Five neutrons in the 0j15/2 shell with J = 0 and J = 14 pairing: bounds on the lowest I = 23/2 level

Five neutrons occupy one j = 15/2 orbit, a finite basis of 16 states. In MeV,
H = −n₀ − 0.5 n₁₄,
where n_J counts the pairs of angular momentum J = 0, 2, …, 14. Bound E, the lowest of the twelve levels with total spin I = 23/2.

Bounds are rounded outwards (lower ones down, upper ones up), and the certificate's collected terms down. Gaps and percentages come from the printed numbers.

⟨H⟩ depends only on the mean n_J ≥ 0, so minimizing it under any conditions that every state obeys bounds E from below. There are 5·4/2 = 10 pairs, so E ≥ 10·(−1) = −10. Written as a sum over pairs, I² fixes X = 6 n₂ + 20 n₄ + 42 n₆ + 72 n₈ + 110 n₁₀ + 156 n₁₂ + 210 n₁₄ at I(I + 1) + 5·3·j(j + 1) = 575/4 + 3825/4 = 1100. These sum rules give −7.39, at n₀ = 100/21 and n₁₄ = 110/21.

The square of the rank-k multipole operator (k = 2, …, 15) can't be negative. Recoupled into pairs, it is G_k = 5 + 2 Σ R_k(J) n_J ≥ 0, with R_k(J) = −16{15/2 15/2 J; 15/2 15/2 k} (a 6j symbol). With v particles unpaired (the seniority), the quasi-spin Casimir gives n₀ = (5 − v)(13 − v)/32. The levels divide into 2 with v = 3 and 10 with v = 5, so n₀ ≤ 5/8.

Of these 15 inequalities the minimum violates eight. Each step imposes the violated one that raises the bound most. Only the closest runners-up are named, and bounds come from the unrounded minima.
1. Imposing n₀ ≤ 5/8 gives E ≥ −3.19, at n₀ = 5/8, n₂ ≈ 4.26 and n₁₄ ≈ 5.12. In its place, G₅ (which was −9.2) would give −4.39, G₁₅ (which was −4.5) would give −4.61 and G₃ (which was −7.5) would give −4.82.
2. G₃ = 5 − (881790 n₀ + 642694 n₂ + 194470 n₄ − 236642 n₆ − 400722 n₈ − 164970 n₁₀ + 294294 n₁₂ + 248430 n₁₄)/440895 is −5.34 there. Imposing G₃ ≥ 0 gives E ≥ −2.97, at n₀ = 5/8, n₄ ≈ 3.71, n₆ ≈ 0.981 and n₁₄ ≈ 4.69. In its place, G₁₅ (which was −2.1) would give −3.09 and G₅ (which was −4.0) would give −3.09.
Now all 15 hold. For a certificate, subtract the conditions with rounded multipliers, collect terms, and give all 10 pairs the lowest coefficient:
H ≥ H − 0.9609 (5/8 − n₀) − 0.05836 G₃ + 0.002594 (X − 1100)
≥ −3.7458 + 0.0776 n₀ + 0.1006 n₂ + 0.0776 n₄ + 0.0776 n₆ + 0.1337 n₈ + 0.2635 n₁₀ + 0.4436 n₁₂ + 0.0776 n₁₄
≥ −3.7458 + 10·0.0776 ≥ −2.97.
Leaving out one group at a time, the linear program falls to −3.87 without seniority and to −3.19 without the odd-rank G_k, and can spare the even-rank G_k.

Trial states in this sector bound E from above. One of greatest G₂, with n_J ≈ 0.12, 1.08, 1.27, 1.44, 0.93, 0.85, 1.07, 3.24, gives E ≤ −1.73. The best I = 23/2 vector in 89 determinants (30 ms), with n_J ≈ 0.47, 0.30, 0.96, 1.61, 1.45, 1.28, 1.12, 2.82, gives E ≤ −1.87. The best vector's excess of 1.10 MeV over −2.97 comes from the certificate's terms (multiplier times value in the unrounded state), led by 0.366·1.12 for n₁₂ (37%), 0.1859·1.28 for n₁₀ (22%), 0.05836·3.54 for G₃ (19%), 0.9609·0.156 for (5/8 − n₀) (14%) and 0.0561·1.45 for n₈ (7%).

For O of the form a†a†a† (T1) or a†a†a (T2), the three-body terms of O†O + OO† ≥ 0 cancel, which leaves 40 matrix conditions on the n_J, of size ≤ 8. Step 2 violates 15, above all T2 at rank 19/2. That one implies 73 n₀ + 137 n₂ − 55 n₄ + 33 n₆ + 64 n₈ + 2 n₁₀ + 49 n₁₂ − 9 n₁₄ ≥ 0, where step 2 has −168, and this cut alone gives −2.96. With all 40, a minimum (uncertified) has n_J ≈ 0.63, 0.36, 2.23, 1.05, 0.96, 0.17, 0.85, 3.76.
conditions | E ≥ | gap | time
sum rules | −7.39 | 952% | <1 ms
linear program | −2.97 | 190% | <1 ms
+ T1 | −2.97 | 190% | 20 ms
+ T2 | −2.51 | 110% | 50 ms
Gaps to the upper bound are shares of the 0.58 MeV of binding below −1.29, the mean energy of all states. So −2.51 ≤ E ≤ −1.87 MeV, with the lower bound from the T2 row, whose own certificate isn't printed.

Adding ⟨H⟩ ≤ −1.87 and extremizing each n_J encloses its mean in the true lowest state.
J | linear program | + T1, T2
0 | 0.00 to 0.63 | 0.00 to 0.63
2 | 0.00 to 2.85 | 0.00 to 1.97
4 | 0.00 to 4.36 | 0.00 to 3.04
6 | 0.00 to 4.56 | 0.00 to 3.29
8 | 0.00 to 5.21 | 0.00 to 4.18
10 | 0.00 to 4.99 | 0.00 to 4.32
12 | 0.00 to 3.01 | 0.00 to 2.74
14 | 2.49 to 4.70 | 2.49 to 3.76